Closed-form bounds for a 16-site piece of the square lattice in the Hubbard model

The sites, with one orbital each, lie on a square grid:

 1   2
 3   4   5   6   7
 8   9  10      11  12
    13  14  15  16

The 20 nearest-neighbour bonds are 1–2, 3–4–5–6–7, 8–9–10, 11–12, 13–14–15–16, 1–3, 2–4, 3–8, 4–9, 5–10, 7–11, 9–13, 10–14 and 11–16. The Hamiltonian is H = −t Σ hᵢⱼ + U Σ nᵢ↑nᵢ↓, where hᵢⱼ = Σσ (c†ᵢσ cⱼσ + h.c.) hops along a bond. Here t = 1 and U = 4, so energies are in units of t.

We bracket E₀, the lowest energy of this finite lattice model with 16 electrons, from the bond graph and its spectrum. Working figures are rounded, while bounds come from interval arithmetic.

Bounds are rounded outwards (lower ones down, upper ones up), and working figures to the nearest. Gaps and percentages come from the printed bounds.

The graph is bipartite, with the eight sites 1, 4, 6, 8, 10, 11, 13 and 15 on one sublattice and eight on the other, so by Lieb's theorem the ground state has spin 0. Its adjacency matrix A has no zero eigenvalues, and the eigenvalues are ±x, where y = x² solves y⁸ − 20y⁷ + 147y⁶ − 511y⁵ + 883y⁴ − 727y³ + 257y² − 35y + 1 = 0. So x = 2.8905, 2.0667, 1.8440, 1.4921, 1.0575, 0.5608, 0.5251 and 0.1954. Dropping the repulsion gives E₀ ≥ −2Σx ≥ −21.265.

Langer and Mattis's bound splits H − 16 by spin, into two copies of Tσ + Σsᵢ(nᵢσ − ½), where Tσ is one spin's hopping and sᵢ = 2nᵢ,−σ − 1 = ±1 is conserved. With s the diagonal matrix of those signs, each is at least −½tr√(A² + 1 − (As + sA)). Changing sign on one sublattice reverses only the last term, so by concavity it can be dropped:
E₀ ≥ 16 − tr√(A² + 1) ≈ 16 − 2(3.0586 + 2.2959 + 2.0977 + 1.7962 + 1.4554 + 1.1465 + 1.1295 + 1.0189) = −11.9974, and the certified bound is E₀ ≥ −11.998.

Counting closed walks avoids the eigenvalues. From tr A² = 40, Jensen's inequality gives E₀ ≥ 16 − 16√(5/2 + 1) ≥ −13.934. The graph has 20 bonds, 35 two-bond paths, 61 three-bond paths, 13 three-armed stars, four 4-cycles, 18 tailed 4-cycles and three 6-cycles, so tr A⁴ = 2×20 + 4×35 + 8×4 = 212 and tr A⁶ = 2×20 + 12×35 + 6×61 + 12×13 + 48×4 + 12×18 + 12×3 = 1426. The Gauss rule with these moments of y = x² has nodes at the roots of 4y² − 32y + 27, 0.959 and 7.041, with weights 11.946 and 4.054. It can only overestimate √(y + 1), whose fourth derivative is negative, so E₀ ≥ −12.216, which recovers 89% of the 1.936 that Jensen lost.

For upper bounds, let the two spins fill the negative levels of −A with opposite staggered potentials ±Δ. At Δ = 1.5, with ω = √(x² + Δ²), each eigenvalue ±x contributes −x²/ω to the hopping energy and Δ/ω to the total staggered moment.

x | eigenvalues | ω | x²/ω | Δ/ω
2.8905 | 2 | 3.2565 | 2.5656 | 0.4606
2.0667 | 2 | 2.5537 | 1.6726 | 0.5874
1.8440 | 2 | 2.3770 | 1.4305 | 0.6310
1.4921 | 2 | 2.1157 | 1.0523 | 0.7090
1.0575 | 2 | 1.8353 | 0.6093 | 0.8173
0.5608 | 2 | 1.6014 | 0.1964 | 0.9367
0.5251 | 2 | 1.5893 | 0.1735 | 0.9438
0.1954 | 2 | 1.5127 | 0.0252 | 0.9916

The hopping energy is −15.4508, and the moment per site is m = 0.75968. Each site's double occupancy is (1 − mᵢ²)/4, and uneven moments only lower the total, so this spin-density wave's repulsion is at most 16(1 − m²) ≈ 6.7662, and E₀ ≤ −8.684. A self-consistent unrestricted determinant reaches −8.728, with |n↑ − n↓| = 0.89 (12), 0.81 (2, 13), 0.80 (1, 8), 0.78 (7, 16), 0.77 (6, 15), 0.75 (10), 0.74 (3), 0.71 (5, 14), 0.69 (4) and 0.68 (9, 11) on the sites in brackets.

The free determinant Φ can also be mixed with Σ(nᵢ↑ − ½)(nᵢ↓ − ½)Φ. Φ's bond orders pᵢⱼ = (sign A)ᵢⱼ are 0.566 (1–2), 0.613 (1–3), 0.606 (2–4), 0.098 (3–4), 0.732 (3–8), 0.441 (4–5), 0.488 (4–9), 0.476 (5–6), 0.620 (5–10), 0.793 (6–7), 0.438 (7–11), 0.457 (8–9), 0.168 (9–10), 0.602 (9–13), 0.547 (10–14), 0.770 (11–12), 0.443 (11–16), 0.501 (13–14), 0.489 (14–15) and 0.782 (15–16). Before rounding, they have Σp⁴ = 2.7162 over all pairs and Σp³ = 3.9067 over bonds. By Wick's theorem the new state has norm² v = (16 + 2×2.7162)/16 = 1.3395, and lies (21.2642 + 2×3.9067)/(4v) = 5.4270 above Φ. This two-state mixture has about −5.2642 + 2.7135 − √(2.7135² + 16v), and gives E₀ ≤ −7.916.

A product of singlets puts the two-electron ground state on 1–2, 3–8, 4–5, 6–7, 9–13, 10–14, 11–12 and 15–16 (2 − √8 = −0.8284 each). The other 12 bonds average to zero, so E₀ ≤ −6.627.

With the unrestricted determinant, −11.998 ≤ E₀ ≤ −8.728, a gap of 37% of that state's binding energy from separate sites. Redoing the closed-form constructions at other U, with Δ retuned (to 0, the free determinant, for U ≤ 1), gives:

U | E₀ ≥ | ≤ spin-density wave | ≤ two-state mixture | ≤ product of singlets | gap to the best of these
0.5 | −19.441 | −19.264 | −19.325 | −14.124 | 0.60%
1 | −17.913 | −17.264 | −17.500 | −12.492 | 2.4%
2 | −15.455 | −13.479 | −14.117 | −9.888 | 9.5%
8 | −8.047 | −4.799 | 3.801 | −3.777 | 68%
16 | −4.654 | −2.473 | 26.734 | −1.969 | 88%